The vorticity at which a superconducting ring nucleates in a non-uniform field

The linearized Ginzburg–Landau operator H = (−i∇ − A)² acts on the continuum ring 1/2 < r < 1, with ψ = 0 at r = 1/2 and ∂ψ/∂r = −½ψ at r = 1. The field is B = 4 − 4r², in the hole too, so A_φ = 2r − r³. Which angular factor e^(imφ) has the lowest level E, and what is E?

Bounds are rounded outwards (lower ones down, upper ones up). Gaps come from the printed numbers.

The enclosed flux is Φ = 2r² − r⁴ quanta, and sector m has the potential (m − Φ)²/r². Since 0.4375 ≤ Φ ≤ 1, any m < 0 or m > 1 has a higher potential everywhere than the nearer of those two, and can't be lowest. Put r = 1/2 + ½x and call the radial function f(x). For f > 0 obeying the boundary conditions, a sector's lowest level lies within the range of Hf/f (Barta). When its numerator and denominator are expanded in x^j(1 − x)^(n − j), with n the larger degree, Hf/f is a weighted mean of the ratios of their coefficients. Numerical solutions suggest separating the sectors at 10.2.

m = 1: Hf = [−(256 + 512x + 256x²)f″ − (256 + 256x)f′ + (81 − 216x + 108x² + 120x³ − 74x⁴ − 40x⁵ + 12x⁶ + 8x⁷ + x⁸)f]/(64 + 128x + 64x²), with f′(1) = −(1/4)f(1).
  f = x(44 − 22x − x² − 3x³ + 2x⁴), f′ = 44 − 44x − 3x² − 12x³ + 10x⁴,
  Hf/f = (27628 + 24298x + 22991x² − 7875x³ − 17994x⁴ − 1008x⁵ + 1338x⁶ + 590x⁷ − 172x⁸ − 146x⁹ − x¹⁰ + 13x¹¹ + 2x¹²)/(2816 + 4224x − 64x² − 1728x³ − 320x⁴ + 64x⁵ + 128x⁶).
The ratios are 27628/2816 ≈ 9.81, 355834/38016 ≈ 9.36, 2113717/232256 ≈ 9.10, 7636585/849472 ≈ 8.99, 18630756/2072128 ≈ 8.99, 32230176/3551808 ≈ 9.07, 40411008/4386496 ≈ 9.21, 36888320/3932096 ≈ 9.38, 24258048/2538432 ≈ 9.56, 11173632/1150528 ≈ 9.71, 3410432/347392 ≈ 9.82, 616704/62720 ≈ 9.83, 49664/5120 ≈ 9.70, all below 10.2.

m = 0: Hf = [−(256 + 256x)f″ − 256f′ + (49 + 119x + 53x² − 61x³ − 45x⁴ + 5x⁵ + 7x⁶ + x⁷)f]/(64 + 64x).
  f = x(18 − 9x − 2x² + x³), f′ = 18 − 18x − 6x² + 4x³,
  Hf/f = (13170 + 3237x − 4311x² − 1764x³ − 248x⁴ + 670x⁵ + 110x⁶ − 100x⁷ − 18x⁸ + 5x⁹ + x¹⁰)/(1152 + 576x − 704x² − 64x³ + 64x⁴).
The ratios are 13170/1152 ≈ 11.43, 134937/12096 ≈ 11.16, 617472/56320 ≈ 10.96, 1660680/153280 ≈ 10.83, 2904304/270208 ≈ 10.75, 3447424/322496 ≈ 10.69, 2809792/263936 ≈ 10.65, 1551232/146240 ≈ 10.61, 554752/52480 ≈ 10.57, 115968/11008 ≈ 10.53, 10752/1024 ≈ 10.50, all above 10.2.

So the ground state has m = 1. Polynomials fitted to flatten Hf/f about the numerical energies, checked exactly, for it and for m = 0, which lies about 1.08 higher:
degree | E ≥ | E ≤ | m = 0 level ≥ | ≤ | E's gap/splitting | seconds
3 | 8.6 | 11.2 | 9.5 | 12.2 | 2.4 | 0.009
4 | 9.0 | 10.9 | 10.48 | 11.00 | 1.8 | 0.02
6 | 9.48 | 9.63 | 10.610 | 10.651 | 0.14 | 0.02
8 | 9.5487 | 9.5545 | 10.6291 | 10.6302 | 0.0054 | 0.03
11 | 9.551495 | 9.551551 | 10.6296424 | 10.6296509 | 5.2e-5 | 0.04
15 | 9.551522780 | 9.551522865 | 10.6296466235 | 10.6296466336 | 7.9e-8 | 0.07

The candidate sectors' lowest levels are about 10.630 (m = 0) and 9.552 (m = 1).

The lowest sector as B is scaled:
factor | m | lower | upper
0.3 | 0 | 9.6077 | 9.6078
0.55 | 0 | 9.8463 | 9.8464
0.85 | 1 | 9.6192 | 9.6193
1 | 1 | 9.5515 | 9.5516
1.1 | 1 | 9.5343 | 9.5344
So E is lower at factor 0.85 than at 0.55, although the field is stronger.